Sum-rule bounds on the polarizability of phosphaethyne

Phosphaethyne, HCP, is linear, in the order H–C–P along z. It has C–H = 1.08 Å and C–P = 1.54 Å. Ĥ is the Coulomb Hamiltonian of 10 electrons (12 more are frozen) in 10 orbitals: 5σ² 6σ² 7σ² 2π⁴ of Hartree–Fock (RHF) in aug-cc-pVDZ, and the 5 virtual combinations spanning their coupled response to an electric field along z. Its rounded integrals define a finite-basis problem, not the continuum one. Energies are in Eh, with totals counted from E(RHF) = −379.130 Eh. The Fock levels are 5σ −0.971 (52% on C), 6σ −0.730 (48% on C), 7σ −0.495 (79% on P), 2π −0.384 (51% on C), v₁ 0.074, v₂ 0.202, v₃ 0.320 and v₄ 0.619. Percentages are uncertified weights of orbitals on atoms and, below, of vectors in excitations i → a of the RHF determinant (only the largest are listed).

ψ is the lowest of 5180 ¹A₁ states (in C₂v). An excited state n, at ω above it, has strength s = |⟨n|Z|ψ⟩|², where Z sums the electrons' coordinates. Bound α_zz = 2Σs/ω in atomic units, from the sums m_k = Σsωᵏ, which are expectation values in ψ, and a sharp floor under ω. Bounds are rounded outwards. Widths are taken from the printed bounds; other table entries, intermediate steps and diagnostics use unrounded values.

Z takes ψ into 5179 excited ¹A₁ states, as 56% 2π → v₁, 26% 7σ → v₂ and 7.4% 6σ → v₃. The lowest (97% 2π → v₁) has ω ≥ Δ = 0.214. Both ψ and Δ come from an untimed diagonalization, and are then verified. The sums are m₀ = 9.28732, m₁ = 3.89106, m₂ = 1.79257 and m₃ = 0.980495. Putting every ω at Δ gives Unsöld's α_zz ≤ 2m₀/Δ = 18.575/0.214 ≈ 86.8. The mean is a₁ = m₁/m₀ = 0.41896, so by convexity α_zz ≥ 18.575/0.41896 ≈ 44.3. With the variance b₁² = m₂/m₀ − a₁² ≈ 0.01748, the worst case is a 2×2 matrix with elements a₁, b₁ and a* that has one level at Δ. That needs a* = 0.214 + 0.01748/(0.41896 − 0.214) ≈ 0.2993, so α_zz ≤ 18.575/(0.41896 − 0.01748/0.2993) ≈ 51.6. From m₃ the true element is a₂ ≈ 0.9945, and 18.575/(0.41896 − 0.01748/0.9945) ≈ 46.2 is a lower bound again. In general the sums through m_2k fix k Lanczos steps, and α_zz = 2m₀/(a₁ − b₁²/(a₂ − b₂²/…)). As the derivatives of 1/ω alternate in sign, this is too low when cut off after a_k (Gauss), and too high when closed by the a* that puts a pole at Δ (Radau):
k | a_k | b_k | a* | α_zz ≥ | ≤ | width/middle
1 | 0.4190 | 0.1322 | 0.2993 | 44.3 | 51.6 | 15%
2 | 0.9945 | 0.5321 | 0.6212 | 46.2 | 48.1 | 4.0%
3 | 1.688 | 0.7629 | 0.7594 | 46.69 | 47.20 | 1.1%
4 | 1.937 | 0.9594 | 0.9955 | 46.80 | 46.99 | 0.41%
5 | 2.407 | 1.184 | 1.207 | 46.843 | 46.914 | 0.15%
6 | 2.932 | 1.312 | 1.212 | 46.857 | 46.885 | 0.060%
7 | 3.344 | 1.549 | 1.339 | 46.861 | 46.873 | 0.026%

The 7 steps take 170 ms. At k = 2, Gauss puts the rounded strengths 8.863 at 0.390 and 0.424 at 1.023, and Radau 1.237 at 0.214, 7.934 at 0.437 and 0.116 at 1.384. The uncertified spectrum's main lines are 4.57 at 0.340 (88% 2π → v₁), 3.84 at 0.440 (86% 7σ → v₂) and 0.318 at 0.633 (51% 6σ → v₂). Radau's pole at Δ gives 24% of its bound, but that level is dark. The upper side has 67% of the unrounded slack. The oscillator strengths sum to 2m₁ = 7.78, against 10 active electrons.

For comparison, coupled Hartree–Fock with all electrons and all of aug-cc-pVDZ gives α_zz = 48.2 (uncertified). At a frequency ν < 0.214, 2/ω becomes 1/(ω − ν) + 1/(ω + ν). At k = 7, the ν² coefficient of α_zz lies in [328.2, 330.5], and α_zz(ν) in:
ν | k = 1 | k = 2 | k = 7
0.064 | [45.3, 54.5] | [47.5, 50.0] | [48.248, 48.271]
0.13 | [49.0, 68.3] | [51.9, 58.4] | [53.22, 53.35]
0.19 | [55.8, 150.8] | [60.4, 99.6] | [63.2, 64.9]